Gap of an XYZ ferromagnet at its factorizing field on the square lattice with diagonals

Spins ½ sit on the square lattice with diagonals (each site has 4 axial bonds and 4 diagonal bonds). H sums a term h over the bonds: P + (1/2)Q, where P projects on 2|↑↑⟩ − 3|↓↓⟩ and Q on the singlet. Bound the least nonzero level Δ in the limit of large tori.

All bounds are rounded outwards (lower ones down, upper ones up). The percentage width comes from the printed bounds.

In Pauli matrices, h = 3/8 − (37/104)XX′ + (11/104)YY′ + (1/8)ZZ′ − (5/52)(Z + Z′). The two uniform products of |↑⟩ ± (√6/3)|↓⟩ have zero energy, and overlap by 1/5 per site.

Upper bounds. Call one ground state's spin 0 and the orthogonal spin 1. Then h gives 01 the energy 37/52 and 11 the energy 1/13, with amplitude 11/52 for 01 ↔ 10 and −√6/13 for 01 ↔ 11. Waves of a few flips become orthogonal to both ground states on large tori. One flip spread evenly over all sites costs 8 × 12/13 = 96/13. The normalized uniform waves of one flip, two on axial bonds and two on diagonal bonds have the matrix [[96/13,−4√3/13,−4√3/13], [−4√3/13,283/26,11/13], [−4√3/13,11/13,261/26]], whose lowest level gives Δ ≤ 7.25. The best one-flip Bloch wave found gives Δ ≤ 4.847. Bloch waves of all configurations within 1, 2 moves of one flip (5, 33 per cell, 0.05 s) give 4.8190, 4.8183, and 99.4% of the best one's weight is on single flips. Allowing up to 4 moves gains nothing in the first 5 digits.

Lower bounds come from H² ≥ γH. In H², products of disjoint bonds are ≥ 0, and adjacent ones obey {h,h′} ≥ −c(h + h′), with c set by the worse parity sector of three spins:
on ↓↑↑, ↑↓↑, ↑↑↓, ↓↓↓: h + h′ = [[29,−13,0,−24], [−13,26,−13,0], [0,−13,29,−24], [−24,0,−24,72]]/52, {h,h′} = [[416,−377,745,−1176], [−377,338,−377,624], [745,−377,416,−1176], [−1176,624,−1176,2592]]/2704, c = 0.2182 ≤ 0.219
Also (1/2)h ≤ h² ≤ h. So each bond is left with γ = 1/2 − 14 × 0.219 ≈ −2.6, which proves nothing.

Knabe's argument squares the star of bonds at each site, which counts each adjacent pair once and each h² twice. The star of 8 has gap ≥ 0.636. Then each bond is left with γ = 0.636 + 0.636 − 1, and Δ ≥ 0.272.
The triangles of bonds have gap 55/52. Square each instead, correct the count of h², and pay c for the adjacent pairs left over. Then the weakest bonds, the diagonal ones, are left with γ = 2 × 55/52 − 1 − 10 × 0.219 ≈ −1.1, which proves nothing.

A semidefinite program instead splits H² − γH, sharing out its nearby products and each P and Q among clusters so that every cluster's operator is ≥ 0:
clusters added | shapes so far | unknown weights | Δ ≥ | seconds
three connected sites | 5 | 14 | 0.277 | 0.03
a site with its neighbours and all their mutual bonds | 6 | 53 | 4.798 | 8
loops of 3 and 4 sites | 7 | 57 | 4.798 | 8
all connected sets of 4 | 28 | 240 | 4.798 | 8
all connected sets of 5 | 122 | 1767 | 4.8091 | 18
two loops with a common bond, up to 7 sites | 123 | 1781 | 4.8091 | 19
Without the products of disjoint bonds, the last row would give 2.29.

So 4.8091 ≤ Δ ≤ 4.8183, a width of 0.19% of the upper bound.